Exact dimer ground states of a spin-(½, ½, 3/2, 3/2) chain with two dimers per cell

Each cell n ∈ ℤ has spins aₙ, bₙ, cₙ and dₙ of lengths ½, ½, 3/2 and 3/2 (ħ = 1), in that order. With Tₙ = aₙ + bₙ and Uₙ = cₙ + dₙ,

H = D + λV, D = Σₙ [0.5 Tₙ² + 0.5 Uₙ²], V = Σₙ [dₙ·Tₙ₊₁ + 2 aₙ₊₁·Tₙ].

Singlets on these dimers have energy 0. Bracket the range −λ₋ ≤ λ ≤ λ₊ in which no state is lower.

Bounds are rounded outwards (lower ones down, upper ones up). Percentages come from the printed bounds.

If C is a spin, or a sum of spins, outside a dimer of total spin T, and has length at most ℓ, then −r T²/2 ≤ C·T ≤ ℓ T²/2, with r = 1 for ℓ = ½ and ℓ + 1 otherwise, the triplet being the worst case. H ≥ 0 as long as each dimer's term in D pays for its terms in λV.

For λ > 0, the terms of V, grouped by dimer, obey (dₙ₋₁ + aₙ₊₁)·Tₙ + aₙ₊₁·Tₙ ≥ −(3 + 1) Tₙ²/2, so λ₊ ≥ 1/4. H is also the sum of the translates of

0.34 T₁² + 0.16 T₂² + 0.5 U₁² + λ[d₁·T₂ + 2 a₂·T₁],

which on a₁…b₂ first turns negative at |λ| = 0.3664 for total spin 0, 0.3661 for 1, 0.7308 for 2 and 1.5365 for 3 (and no sooner for any other), so λ₊ ≥ 0.366.

Any state with ⟨λV⟩ < 0 wins once |λ| > ⟨D⟩/|⟨V⟩|. Trial states that gained little or nothing are left out. As a product state that repeats every cell, couple b₁ with a₂ to a singlet, so that ⟨b₁·a₂⟩ = −3/4; couple c₁ with d₁ to a singlet, so that ⟨c₁·d₁⟩ = −15/4. Per cell this has ⟨D⟩ = 3/4 and ⟨V⟩ = −3/2, so λ₊ ≤ 1/2. The best state of a finite run, with singlets elsewhere, gives λ₊ ≤ 0.4755 on c₁…b₃ (total spin 1). Sharing each term among its copies in a cluster, equally or optimally, gives these lower bounds on λ₊:

best cluster tried of each length | equal shares | optimized | short of 0.4755 by | time
a₁…b₂ | 0.339 | 0.366 | 23% | 0.04 s
d₁…b₃ | 0.240 | 0.366 | 23% | 0.08 s
c₁…b₃ | 0.319 | 0.370 | 22% | 0.6 s
a₁…a₃ | 0.255 | 0.372 | 22% | 2 s

So 0.372 ≤ λ₊ ≤ 0.4755. The lower bound comes from the row a₁…a₃, and the upper from the finite run c₁…b₃, by separate certificates that are not printed.

For λ < 0, the terms of −V, grouped by dimer, obey −(dₙ₋₁ + aₙ₊₁)·Tₙ − aₙ₊₁·Tₙ ≥ −(2 + 1/2) Tₙ²/2, so λ₋ ≥ 2/5.

As a product state that repeats every cell, couple d₁ + b₂ (spin 2) with c₁ to total spin ½, pointing up, so that ⟨c₁·d₁⟩ = −27/8, ⟨c₁·b₂⟩ = −9/8, ⟨dᶻ₁⟩ = 3/4, ⟨bᶻ₂⟩ = 1/4 and ⟨cᶻ₁⟩ = −1/2; point a₁ up. Per cell this has ⟨D⟩ = 5/4 and ⟨V⟩ = 15/8, so λ₋ ≤ 2/3. Finite runs give λ₋ ≤ 0.6349 on c₁…b₃ (total spin 1). Matrix-product states of bond dimension χ give λ₋ ≤ 1.2582/2.1751 ≤ 0.5785 (χ = 4) and 1.2104/2.1286 ≤ 0.5687 (χ = 8). Clusters give these lower bounds on λ₋:

best cluster tried of each length | equal shares | optimized | short of 0.5687 by | time
a₁…b₂ | 0.548 | 0.5588 | 1.7% | 0.04 s
a₁…c₂ | 0.548 | 0.5588 | 1.7% | 0.07 s
c₁…b₃ | 0.453 | 0.5619 | 1.2% | 0.7 s
a₁…a₃ | 0.357 | 0.5621 | 1.2% | 3 s

So 0.5621 ≤ λ₋ ≤ 0.5687. The lower bound comes from the row a₁…a₃, and the upper from the state with χ = 8, by separate certificates that are not printed.